Exactly solvable pieces for the spin-1/2 Heisenberg model on the anisotropic kagome lattice, J = (1, 1/4)

Spins 1/2 sit on the infinite anisotropic kagome lattice. Its 2D cell has three sites (A, B1, B2), and B1(0,1) is B1 shifted by (0,1) cells. Each cell's six bonds form two symmetry classes:
class 1, J₁ = 1: A–B1, A–B1(0,1), A–B2, A–B2(−1,1) (making a connected net)
class 2, J₂ = 1/4: B1–B2, B1–B2(−1,0) (making chains)
H = Σ J Sᵢ·Sⱼ counts each bond once, with ħ = 1. Bound the ground-state energy per site, e.

Decimal bounds are rounded outwards (lower ones down, upper ones up). Gaps and percentages come from the printed numbers.

Let cₖ be the mean of ⟨S·S⟩ over class k. The classes have 4/3 and 2/3 bonds per site, so e = (4/3)c₁ + (1/6)c₂. An operator inequality on a small piece, averaged over its symmetry copies, constrains c₁ and c₂ in any state. Minimizing e under such constraints gives a lower bound. A piece's sites are numbered as listed, and a sum of spins shares its letter with its quantum number.

Single bonds allow −3/4 ≤ c₁, c₂ ≤ 1/4, so e ≥ −9/8, with the optimum c = (−3/4, −3/4).

Stars.
(a) On the four-arm star {A, B1, B2, B1(0,1), B2(−1,1)}, K = S₂+S₃+S₄+S₅ and T = S₁+K give S₁·K = (1/2)T(T+1) − (1/2)K(K+1) − 3/8, with minimum −3/2 at (K, T) = (2, 3/2) (next −1 at (1, 1/2), then 0 at (0, 1/2)). Its four bonds of class 1 give 4c₁ ≥ −3/2, which the last optimum's −3 violates.
(b) The four-arm star {B1, A, B2, A(0,−1), B2(−1,0)} has the levels of (a). Its bonds 1–2, 1–4 (class 1) and 1–3, 1–5 (class 2) give 2c₁ + 2c₂ ≥ −3/2, which the last optimum's −3 violates.
By (a) and (b), e = (7/24)(4c₁) + (1/12)(2c₁ + 2c₂) ≥ −7/16 − 1/8 = −9/16, now at c = (−3/8, −3/8).

Simplices.
(c) On the triangle {A, B1, B2}, T = S₁+S₂+S₃ gives S₁·S₂ + S₁·S₃ + S₂·S₃ = (1/2)T(T+1) − 9/8, with minimum −3/4 at T = 1/2 (next 3/4 at 3/2). Its bonds 1–2, 1–3 (class 1) and 2–3 (class 2) give 2c₁ + c₂ ≥ −3/4, which the last optimum's −9/8 violates.
By (a) and (c), e = (1/4)(4c₁) + (1/6)(2c₁ + c₂) ≥ −3/8 − 1/8 = −1/2, now at c = (−3/8, 0).

Pieces with weighted inner bonds.
(d) On the bow tie {A, B1, B2, B1(0,1), B2(−1,1)}, K = S₂+S₃, L = S₄+S₅, M = K+L and T = S₁+M give 2S₁·M + S₄·S₅ + S₂·S₃ = T(T+1) − M(M+1) + (1/2)L(L+1) + (1/2)K(K+1) − 9/4, with minimum −5/2 at (K, L, M, T) = (0, 1, 1, 1/2) and (1, 1, 2, 3/2) (next −3/2 at (0, 0, 0, 1/2) and (1, 1, 1, 1/2)), up to swapping like groups of sites. Its bonds 1–2, 1–3, 1–4, 1–5 (class 1) and 2–3, 4–5 (class 2), counted with their weights, give 8c₁ + 2c₂ ≥ −5/2, which the last optimum's −3 violates.
By (a) and (d), e = (1/6)(4c₁) + (1/12)(8c₁ + 2c₂) ≥ −1/4 − 5/24 = −11/24, now at c = (−3/8, 1/4).

Trial states give upper bounds.
Put B1 and B2 down and A up in every cell. Then 4 of 4 and 0 of 2 bonds are antiparallel, so c = (−1/4, 1/4) and e ≤ −7/24 < −0.2916.
On each antiparallel bond, with i up and j down, now apply exp(−2iθ SˣᵢSʸⱼ), and write s = sin θ, u = cos θ. These gates commute, and a partner of spin S shortens a site's mean spin by u^(2S). Summing 2S over a site's partners gives m = 4 (A) and 2 (B1, B2). With g = uᵐ⁻¹, a gated bond's ⟨S·S⟩ is multiplied by gᵢgⱼ + s(gᵢ + gⱼ), and any other's by u^(2S) for each partner that its ends don't share:
  c₁ = −(1/4)u⁴ − (1/4)su − (1/4)su³
  c₂ = (1/4)u²
At s = 0.37, c ≈ (−0.34634, 0.21577) and e ≤ −0.4258.
Or isolate the tailed triangle {A, B1(0,1), B1, B2} and the bond {A(0,1), B2(0,1)}, repeated by (1,0) and (1,−2). Rotation-averaged ground states make all other bonds vanish. On {A, B1(0,1), B1, B2}, K = S₃+S₄, L = S₂+K and T = S₁+L give S₁·L + (1/4)S₃·S₄ = (1/2)T(T+1) − (1/2)L(L+1) + (1/8)K(K+1) − 9/16, with minimum −19/16 at (K, L, T) = (1, 3/2, 1). So e ≤ (−19/16 − 3/4)/6 = −31/96 < −0.3229.

Each row keeps the pieces above it, except in the last column. Gaps run from the exact fractions above to the −0.4258 of the gated state, relative to its magnitude.
pieces added | inequalities kept for these pieces (the strongest for each left side) | e ≥ | gap | e ≥ from these and single bonds
single bonds | 4 | −1.1250 | 164% | −1.1250
stars | 5 | −0.5625 | 32% | −0.5625
simplices | 1 | −0.5000 | 17% | −0.6250
pieces with weighted inner bonds | 11 | −0.4584 | 7.6% | −0.4584
The last column also rests on:
  for simplices, e = (1/2)(−c₂) + (2/3)(2c₁ + c₂) ≥ −1/8 − 1/2 = −5/8
  for pieces with weighted inner bonds, e = (1/6)(−c₂) + (1/6)(8c₁ + 2c₂) ≥ −1/24 − 5/12 = −11/24
Of the inequalities kept in all rows together, 13 aren't printed above, as no bound in the table needs them.

So −0.4584 ≤ e ≤ −0.4258. The gated state leaves slack 0.1146 in (a) and 0.1608 in (d). Multiplied by 1/6 and 1/12, that is 59% and 41% of the gap of 0.0326. With e ≤ −0.4258, the inequalities above force −0.375 ≤ c₁ ≤ −0.326; c₂ ≥ 0.054. Separable pairs have c₁ ≥ −1/4, so there are entangled bonds in class 1.

Varying J₂ alone also uses:
  3c₁ + 4c₂ ≥ −9/4, from weights 2 (1–2, 1–3, 1–4) and 1 (3–4) on the tailed triangle {B1, B2(−1,0), A, B2}
  6c₁ + 4c₂ ≥ −5/2, from weights 2 (1–2, 1–3, 1–4, 1–5) and 1 (2–3, 4–5) on the bow tie {B1, A, B2, A(0,−1), B2(−1,0)}
The bound is then a broken line:
J₂ | optimal c | e ≥
0 to 1/2 | (−3/8, 1/4) | −1/2 + (1/6)J₂
1/2 to 4/3 | (−1/4, −1/4) | −1/3 − (1/6)J₂
4/3 to 2 | (−1/12, −1/2) | −1/9 − (1/3)J₂